A ±J spin glass on the diamond lattice, repeating every 24 sites

The infinite diamond lattice has sites (0,0,0), (1,1,1), repeated with periods (2,2,0), (2,0,2) and (0,2,2), with metric R² = x² + y² + z². Spins σ = ±1 have H = −Σ J σσ′, with bonds on the pairs at R² = 3. The couplings have periods (6,6,0), (4,0,4) and (0,4,4). A cell's sites are a (0,0,0), b (2,2,0), c (4,4,0), d (1,1,1), e (3,3,1), f (5,5,1), g (2,0,2), h (0,2,2), i (4,2,2), j (2,4,2), k (6,4,2), l (4,6,2), m (3,1,3), n (1,3,3), o (5,3,3), p (3,5,3), q (7,5,3), r (5,7,3), s (2,2,4), t (4,4,4), u (6,6,4), v (3,3,5), w (5,5,5), x (7,7,5). Two letters name a bond, which may cross into the next cell. Unless listed, J = 1.

Sample 1: J = −1 on ad, af, be, bo, dh, ei, gq, hr, iw, jw, ko, lp, lr, lx, uw.
Sample 2: J = −1 on ad, af, bp, ce, gq, gv, im, iw, kq, qu, tv, ux.
Sample 3: J = −1 on bo, dh, gq, im, jw, lp, lr, ns, sv.
Sample 4: J = −1 on ad, am, be, bp, cf, dh, ej, hv, im, io, iw, jn, jp, ko, kx, ns, qu, sx.

Bound each sample's ground-state energy per cell, E₀, over all configurations of the infinite lattice.

Per cell, E = −S + 2W, where S is the sum of the strengths |J|, and W is that sum over the broken (positive) terms. A loop with a negative product of J is frustrated: it must break a bond. If such loops are weighted so that those through each term add to at most its strength, their total weight is at most W. Those tried here repeat no letter, and loops must close in the infinite lattice.

Sample 1 has S = 48. Its shortest candidates have 6 terms (adbpjn, adgqkf, adgvsn, adhrlf, afkxsn, becqko, becrlp, beiwtp, bejwto, boiwjp, ceiwur, cejplf, cflxuq, dgmsnh, dgqurh, eimsnj, eiotpj, fkqurl, gmiwtv, gmsxuq, gqkxsv, hnjwtv, hnsxur, hrlxsv, iokxuw, lptwur), and the best weights give W ≥ 111/17. Allowing up to 8, 10 terms (62, 330 candidates) gives 75/11, 7.
The certificate puts weight 1/2 on adbpjn, afkxsn, becrlp, becqko, cflxuq, dgmsnh, dgqurh, gmiwtv, gqkxsv, hnjwtv, aflrhvsm, cfkoiwur, adbotpjeim, eiotplxuwj. So E₀ ≥ −48 + 2·7 = −34.
Setting σ = −1 only on a, g, h, i, l, m, n, o, s, t, v, w breaks be, dg, fl, iw, jn, pt, sx, so W = 7 and E₀ = −34. The shortest loops proved 93% of W.

Sample 2 has S = 48. Its shortest candidates have 6 terms (adhvsm, afcrhn, afkxsn, aflxsm, amgvhn, bdgmie, bdgvtp, bdhvto, bokxlp, ceiokf, cejplf, cfkxur, cqkxlr, eimsnj, gmsxuq, gqkxsv, hnjwtv, hnsxur, jnsvtp, jplxuw), and the best weights give W ≥ 38/7. Allowing up to 8 terms (56 candidates) gives 6.
The certificate puts weight 1/2 on adhvsm, bdhvto, cqkxlr, cejplf, ceiokf, eimsnj, gqkxsv, hnsxur, adgvtpjn, amgqcrhn, boiwuxlp, bdgmiwtp. So E₀ ≥ −48 + 2·6 = −36.
Setting σ = +1 only on a, c, g, m, q, s, v, x, and reversing all spins with each step of (0,4,4), breaks cf, dg, gq, hv, lx, ns, so W = 6 and E₀ = −36. The shortest loops proved 90% of W. A ground state can break terms with spare strength only at zero density, and here these are af, be, fk, fl, jw, ko, lr, ot, qu, ru, tw, uw.

Sample 3 has S = 48. Its shortest candidates have 6 terms (adgqkf, afcqgm, afkxsn, bdgmie, bdhnje, becqko, cejplf, cejwuq, cqgvhr, cqkxlr, fkotpl, fkqurl, gmiwtv, gmsxuq, hnjwtv, hnsxur), and the best weights give W ≥ 5.
The certificate puts weight 1 on cejplf; 1/2 on adgqkf, afkxsn, bdgmie, cqkxlr, cqgvhr, gmiwtv, hnsxur, hnjwtv. So E₀ ≥ −48 + 2·5 = −38.
Setting σ = +1 only on h, l, m, s, and reversing all spins with each step of (6,6,0) or (4,0,4), breaks af, cq, fl, gm, hn, so W = 5 and E₀ = −38. Strength is spare on ad, am, an, bd, be, bo, bp, dh, ei, io, iw, jn, jw, ko, lr, lx, ms, ot, pt, qu, ru, sv, uw, ux.

Sample 4 has S = 48. Its shortest candidates have 6 terms (adgqkf, afcrhn, afkxsn, bdgvtp, beiwtp, bokxlp, ceiokf, ceiwur, cejplf, cqgvhr, cqkxlr, eiotpj, fkotpl, fkqurl, jnsvtp, jplxuw), and the best weights give W ≥ 4.
The certificate puts weight 1 on afkxsn, beiwtp, cqgvhr, jplxuw. So E₀ ≥ −48 + 2·4 = −40.
Setting σ = −1 only on a, c, e, h, i, k, n, p, q, and reversing all spins with each step of (6,6,0), breaks cr, fk, lp, pt, so W = 4 and E₀ = −40. Strength is spare on ad, am, bd, bo, ce, cf, dg, dh, ej, fl, gm, hn, im, io, jn, ko, kq, lr, ms, ot, qu, ru, sv, tv.

All this took 2 s.